The anatomy of a DQG certificate for HCAl, (8e, 9o)

The model geometry is Cs, with these bond lengths in Å: Al–C 1.86; C–H 1.11. Angle: H–C–Al 136°. H is the Coulomb Hamiltonian of 8 electrons in the 9 natural orbitals of a ¹A′ CASSCF/def2-SVP solution, with 6 inner orbitals (5 a′, 1 a″) kept full. This finite model is defined by its integrals in double precision, and its lower bounds say nothing about the continuum.

Orbitals (Cs labels; main atomic weights):
1 (a′): σ(C–H); C 2s 40%, H 1s 38%
2 (a′): σ(Al–C); C 2p 44%, Al 3s 24%, C 2s 17%
3 (a″): π(Al–C); C 2p 63%, Al 3p 36%
4 (a′): nonbonding; Al 3s 43%, C 2p 26%, Al 3p 22%
5 (a′): mixed; C 2p 56%, Al 3p 29%
6 (a″): π*(Al–C); Al 3p 62%, C 2p 37%
7 (a′): σ*(Al–C, C–H); Al 3p 31%, C 2s 30%, H 1s 17%
8 (a′): σ*(Al–C, C–H); H 1s 38%, C 2p 37%
9 (a′): in-plane π*(Al–C); Al 3p 61%, C 2p 12%, non-valence 25%

The determinant Φ with occupations |222200000⟩ lies at −280.0276 hartree. E is H's lowest singlet eigenvalue, in millihartree (mEh) from there, and −E will be called the correlation energy. Which spin and symmetry blocks of the D, Q and G conditions carry the lower bound, and which squares hold its slack?

Energy bounds are rounded outwards (lower ones down, upper ones up). The gaps and percentages that follow come from the printed numbers, except the channels' shares in Φ and Ψ, which are rounded to add up to 100%.

⟨H⟩ is linear in the one- and two-electron density matrices (the moments), so its minimum under conditions that every state obeys is a lower bound, here certified in interval arithmetic. The minimizing moments are called the optimum. With annihilators a, occupations n = a†a and their total N, ⟨B†B⟩ ≥ 0 for any linear combination B of monomials aa (D), a†a† (Q) or a†a (G). The moments are spin-invariant, and obey the sum rules ⟨X(N − 8)⟩ = ⟨XS_z⟩ = 0 for X = 1 or a†a. So the 8 electrons form 10 singlet and 18 triplet pairs, and the 10 holes 15 and 30. The singlet operators are P(p,q) = (a_p↑a_q↓ + a_q↑a_p↓)/√2, P(p,p) = a_p↑a_p↓ and C(p,q) = (a†_p↑a_q↑ + a†_p↓a_q↓)/√2, and the triplets are represented by R(p,q) = a_p↑a_q↑ and M(p,q) = a†_p↑a_q↓. Each condition thus splits into a singlet and a triplet channel, which are matrices with a row for each operator.

Full CI (2,744 ¹A′ functions) gives a state Ψ with the leading weights |222200000⟩ 0.757, |222020000⟩ 0.119, |221111000⟩ 0.035, |220202000⟩ 0.022, |220022000⟩ 0.0081, |211201100⟩ 0.0036 and occupations 1.975, 1.966, 1.868, 1.665, 0.332, 0.128, 0.025, 0.024, 0.018. Another singlet lies only about 30 mEh higher, so an optimum may resemble a mixture of states more than Ψ. Ψ proves E ≤ −156.2 and is numerically exact, so a lower bound's gap to that is its own slack. DQG gives E ≥ −195.6 in 1 s, a gap of 39.4 mEh, or 25% of the correlation energy.

The multipliers found write H − L = Σ w B†B, with L the bound and w ≥ 0 in mEh, up to the sum rules and the spin average. So in Φ the squares add up to −L = 195.6 mEh. These are the largest, with the leading terms of each normalized B (all such details are uncertified).
block | terms of B that annihilate Φ | its other terms | w | ⟨B†B⟩ in Φ | product
G singlet A′ | 0.36 C(3,6) − 0.36 C(2,8) + 0.28 C(4,5) + … | 0.19 C(6,3) + 0.19 C(5,4) − 0.18 C(4,4) + 0.15 C(1,1) − 0.08 C(8,2) + … | 1105 | 0.090 | 99.5
Q singlet A′ | 0.70 P†(1,1) + 0.42 P†(2,2) + 0.28 P†(1,2) + … | 0.16 P†(5,5) + 0.08 P†(6,6) + 0.07 P†(8,8) − 0.06 P†(5,9) + 0.06 P†(7,7) + … | 279 | 0.047 | 13.1
D singlet A′ | 0.68 P(9,9) + 0.32 P(8,8) + 0.30 P(7,7) + … | 0.16 P(4,4) + 0.09 P(3,3) + 0.08 P(2,2) + 0.05 P(1,1) + … | 199 | 0.045 | 8.96
G triplet A′ | 0.65 M(1,8) − 0.52 M(2,8) − 0.46 M(1,7) + … | −0.06 M(8,1) + 0.06 M(7,1) + 0.05 M(8,2) − 0.05 M(6,3) − 0.03 M(5,4) + … | 510 | 0.015 | 7.65
That is 66% of the sum.

In Ψ they add up to the gap, and the bound would be exact if every B annihilated Ψ. These are the largest there.
block | terms of B that annihilate Φ | its other terms | w | ⟨B†B⟩ in Ψ | product
G singlet A′ | 0.36 C(3,6) − 0.36 C(2,8) + 0.28 C(4,5) + … | 0.19 C(6,3) + 0.19 C(5,4) − 0.18 C(4,4) + 0.15 C(1,1) − 0.08 C(8,2) + … | 1105 | 0.0033 | 3.65
G singlet A″ | 0.47 C(1,3) + 0.45 C(1,6) + 0.39 C(2,3) + … | 0.06 C(6,4) + 0.05 C(6,1) − 0.05 C(7,3) + 0.04 C(5,3) + 0.03 C(8,3) | 303 | 0.0087 | 2.64
G singlet A′ | 0.40 C(1,5) − 0.33 C(4,9) + 0.32 C(2,7) + … | −0.15 C(2,2) + 0.13 C(4,4) + 0.07 C(5,1) + 0.06 C(5,2) − 0.06 C(9,4) + … | 330 | 0.0056 | 1.85
Q singlet A′ | 0.70 P†(1,1) + 0.42 P†(2,2) + 0.28 P†(1,2) + … | 0.16 P†(5,5) + 0.08 P†(6,6) + 0.07 P†(8,8) − 0.06 P†(5,9) + 0.06 P†(7,7) + … | 279 | 0.0060 | 1.67
That is 25% of the sum.

Each channel's share of those two sums, over all its squares before rounding, and the bound without it:
channel | rows | in Φ | in Ψ | E ≥ without it | factor on the gap
D singlet | 45 | 11% | 12% | −206.9 | ×1.29
D triplet | 36 | < 1% | 12% | −201.8 | ×1.16
Q singlet | 45 | 12% | 10% | −210.7 | ×1.38
Q triplet | 36 | < 1% | < 1% | −195.6 | ×1.00
G singlet | 81 | 68% | 50% | −1043 | ×22.5
G triplet | 81 | 9% | 16% | −203.9 | ×1.21

Without the G singlet, the optimum violates G, for example on orbitals 3 [π(Al–C)], 4 [nonbonding], 5 [mixed] and 6 [π*(Al–C)]. Take B₁ = a†₆↓a₃↓, B₂ = a†₅↑a₄↑ and B₃ = a†₃↑a₆↑.
rounded mean of | Ψ | optimum
B₁†B₁ = n₃↓(1−n₆↓) = n₃↓ − n₃↓n₆↓ | 0.922 | 0.633
B₂†B₂ = n₄↑(1−n₅↑) = n₄↑ − n₄↑n₅↑ | 0.817 | 0.378
B₃†B₃ = (1−n₃↑)n₆↑ = n₆↑ − n₃↑n₆↑ | 0.053 | 0.215
B₁†B₂ = a†₃↓a₆↓a†₅↑a₄↑ = −a†₃↓a†₅↑a₆↓a₄↑ | 0.010 | −0.104
B₁†B₃ = a†₃↓a₆↓a†₃↑a₆↑ = a†₃↑a†₃↓a₆↓a₆↑ | −0.168 | −0.374
B₂†B₃ = a†₄↑a₅↑a†₃↑a₆↑ = −a†₃↑a†₄↑a₆↑a₅↑ | −0.019 | −0.221
For B = B₁ + B₂ + 2B₃, the last column gives ⟨B†B⟩ = 0.633 + 0.378 + 4×0.215 − 2×0.104 − 4×0.374 − 4×0.221 = −0.717, against 1.223 in Ψ.

Without the Q singlet, the optimum violates Q, for example on orbitals 4 [nonbonding] and 5 [mixed]. Take B₁ = a†₅↑a†₅↓ and B₂ = a†₄↑a†₄↓.
rounded mean of | Ψ | optimum
B₁†B₁ = (1−n₅↑)(1−n₅↓) = 1 − n₅↑ − n₅↓ + n₅↑n₅↓ | 0.809 | 0.512
B₂†B₂ = (1−n₄↑)(1−n₄↓) = 1 − n₄↑ − n₄↓ + n₄↑n₄↓ | 0.142 | 0.101
B₁†B₂ = a₅↓a₅↑a†₄↑a†₄↓ = a†₄↑a†₄↓a₅↓a₅↑ | −0.322 | −0.282
In the last column the cross term's size exceeds the Cauchy–Schwarz limit √(0.512×0.101) = 0.227. For B = B₁ + 2B₂, ⟨B†B⟩ = 0.512 + 4×0.101 − 4×0.282 = −0.212, against 0.089 in Ψ.

Without the D singlet, the optimum violates D, for example on orbitals 4 [nonbonding], 5 [mixed] and 9 [in-plane π*(Al–C)]. Take B₁ = a₄↓a₄↑, B₂ = a₅↓a₅↑ and B₃ = a₉↓a₉↑.
rounded mean of | Ψ | optimum
B₁†B₁ = n₄↑n₄↓ | 0.807 | 0.797
B₂†B₂ = n₅↑n₅↓ | 0.140 | 0.160
B₃†B₃ = n₉↑n₉↓ | 0.002 | 0.004
B₁†B₂ = a†₄↑a†₄↓a₅↓a₅↑ | −0.322 | −0.285
B₁†B₃ = a†₄↑a†₄↓a₉↓a₉↑ | −0.031 | −0.089
B₂†B₃ = a†₅↑a†₅↓a₉↓a₉↑ | 0.013 | −0.041
For B = B₁ + 2B₂ + 3B₃, the last column gives ⟨B†B⟩ = 0.797 + 4×0.160 + 9×0.004 − 4×0.285 − 6×0.089 − 12×0.041 = −0.693, against 0.067 in Ψ.

Without the G triplet, the optimum violates G, for example on orbitals 1 [σ(C–H)] and 4 [nonbonding]. For B = a†₁↑a₄↓, B†B = (1−n₁↑)n₄↓ = n₄↓ − n₁↑n₄↓ has the mean 0.009 in Ψ, but −0.003 in that optimum.

Without the D triplet, the optimum violates D, for example on orbitals 3 [π(Al–C)] and 6 [π*(Al–C)]. For B = a₆↑a₃↑, B†B = n₃↑n₆↑ has the mean 0.011 in Ψ, but −0.016 in that optimum.

Dropping a single symmetry block of G gives these lower bounds, and factors on the gap.
symmetry | rows | singlet | triplet
A′ | 53 | −1041 (×22.5) | −203.5 (×1.20)
A″ | 28 | −209.4 (×1.35) | −195.9 (×1.01)